Casimir bounds for Mn₁₆ as a 16-site fragment of the honeycomb lattice

All 16 sites are Mn²⁺ (s = 5/2). H = Σ J Sᵢ·Sⱼ over 17 bonds (model values, cm⁻¹):
J = 2 on the path 1–2–…–5, 4–6, 5–7, 6–8, 7–9, 8–9, 8–10, 9–11, 10–12, 11–13, 12–13, 12–15, 14–15, 14–16
Bound E₀, the lowest of its 2.8×10¹² energies, by splitting H into solvable pieces.

Bounds are rounded outwards (lower ones down, upper ones up). Gaps, the slack and its shares come from the printed numbers.

If H is a sum of pieces, E₀ is at least the sum of their lowest eigenvalues. S(A) sums the spins on the sites A, so S(A)² = Σ s(s+1) + 2Σ Sᵢ·Sⱼ. Two such spins of sizes a and b, coupled to c (written a ⊗ b → c), have S(A)·S(B) = [c(c+1) − a(a+1) − b(b+1)]/2. Images are under (1 16)(2 14)(3 15)(4 12)(5 13)(6 10)(7 11).

Minimizing each bond, E₀ ≥ −17×2×(5/2)×(5/2 + 1) = −297.5. That would need S₄·S(3,5,6) = −3×8.75 = −26.25, below its minimum −21.25.

A star is a site with some of its neighbours. A linear program shares the couplings among stars:
  2 S₄·S(3,5,6) ≥ −2×(5/2)×(15/2 + 1) = −42.5; likewise S₁₂·S(10,13,15)
  2 S₈·S(6,9,10) ≥ −2×(5/2)×(15/2 + 1) = −42.5
  2 S₂·S(1,3) ≥ −2×(5/2)×(5 + 1) = −30; likewise S₁₄·S(15,16)
  2 S₇·S(5,9) ≥ −2×(5/2)×(5 + 1) = −30; likewise S₁₁·S(9,13)
So E₀ ≥ −2×42.5 − 42.5 − 2×30 − 2×30 = −247.5.

Any state's mean energy bounds E₀ from above. A collinear state with 2, 4, 7, 8, 11, 12, 14 down satisfies every bond and gives −17×12.5 = −212.5. In a coupled state Sᵢ acts as gᵢS(A) (projection theorem), with g = 1 at first. Joining A to B adds the energy K times the product S(A)·S(B), where K = Σ J gᵢgⱼ over the bonds between them:
  Align S(1,3) to 5: g = 1/2.
  Align S(5,6) to 5: g = 1/2.
  Align S(7,8,11) to 15/2: g = 1/3.
  Align S(10,13) to 5: g = 1/2.
  Align S(15,16) to 5: g = 1/2.
  S(1,3) with S₂, 5 ⊗ 5/2 → 5/2: product (8.75 − 30 − 8.75)/2 = −15, K = 2×2×(1/2) = 2, energy −30; g scales by (30 − 15)/8.75 = 12/7 and −5/7.
  S₁₄ with S(15,16), 5/2 ⊗ 5 → 5/2: product (8.75 − 8.75 − 30)/2 = −15, K = 2×2×(1/2) = 2, energy −30; g scales by (8.75 − 15)/8.75 = −5/7 and 12/7.
  S(10,13) with S(14,15,16), 5 ⊗ 5/2 → 15/2: product (63.75 − 30 − 8.75)/2 = 12.5, K = 0, energy 0; g scales by (30 + 12.5)/63.75 = 2/3 and 1/3.
  S(10,13,14,15,16) with S₁₂, 15/2 ⊗ 5/2 → 5: product (30 − 63.75 − 8.75)/2 = −21.25, K = 2×2×(1/3) + 2×(2/7) = 40/21, energy −850/21; g scales by (63.75 − 21.25)/30 = 17/12 and −5/12.
  S(1,2,3) with S(5,6), 5/2 ⊗ 5 → 15/2: product (63.75 − 8.75 − 30)/2 = 12.5, K = 0, energy 0; g scales by (8.75 + 12.5)/63.75 = 1/3 and 2/3.
  S(1,2,3,5,6) with S₄, 15/2 ⊗ 5/2 → 5: product (30 − 63.75 − 8.75)/2 = −21.25, K = 2×(2/7) + 2×2×(1/3) = 40/21, energy −850/21; g scales by (63.75 − 21.25)/30 = 17/12 and −5/12.
  S(1…6) with S(10,12…16), 5 ⊗ 5 → 10: product (110 − 30 − 30)/2 = 25, K = 0, energy 0; g scales by 1/2 and 1/2.
  S(1…6,10,12…16) with S₉, 10 ⊗ 5/2 → 25/2: product (168.75 − 110 − 8.75)/2 = 25, K = 0, energy 0; g scales by (110 + 25)/168.75 = 4/5 and 1/5.
  S(1…6,9,10,12…16) with S(7,8,11), 25/2 ⊗ 15/2 → 5: product (30 − 168.75 − 63.75)/2 = −101.25, K = 4×2×(17/90)×(1/3) + 3×2×(1/5)×(1/3) = 122/135, energy −91.5.
So E₀ ≤ −2×30 − 2×850/21 − 91.5 = −9763/42, with S = 5.

method | certified E₀ | relative gap to −239.97
17 bonds | ≥ −297.50 | 24%
+ 26 stars | ≥ −247.50 | 3.1%
+ mixtures of S(A)², S(B)², S(A)·S(B) on pairs, ≤ 6 connected sites, stars or bicliques (2 s) | ≥ −247.50 | 3.1%
SDP, ⟨O†O⟩ ≥ 0 for O linear in the spins (64 moments, <0.1 s) | ≥ −297.51 | 24%
collinear | ≤ −212.50 | 11%
coupled | ≤ −232.45 | 3.1%
matrix-product state (80 multiplets kept, S = 5, 6 s) | ≤ −239.97 | 0

Uncertified ⟨Sᵢ·Sⱼ⟩, averaged over images, in the matrix-product state (coupled state in brackets): −7.69 (−7.50) on 1–2, −7.08 (−7.50) on 2–3, −6.84 (−6.07) on 3–4, −6.86 (−7.08) on 4–5, −6.93 (−7.08) on 4–6, −7.37 (−6.38) on 5–7, −6.98 (−6.38) on 6–8, −6.92 (−6.75) on 7–9, −6.64 (−6.75) on 8–9. The last split's slack, −239.97 + 247.5 = 7.53, divides among its pieces by how far their means in that state (from unrounded correlations) exceed their minima:
piece | mean | minimum | share with images
2 S₇·S(5,9) | −28.58 | −30 | 38%
2 S₄·S(3,5,6) | −41.25 | −42.5 | 33%
2 S₈·S(6,9,10) | −41.2 | −42.5 | 17%
2 S₂·S(1,3) | −29.55 | −30 | 12%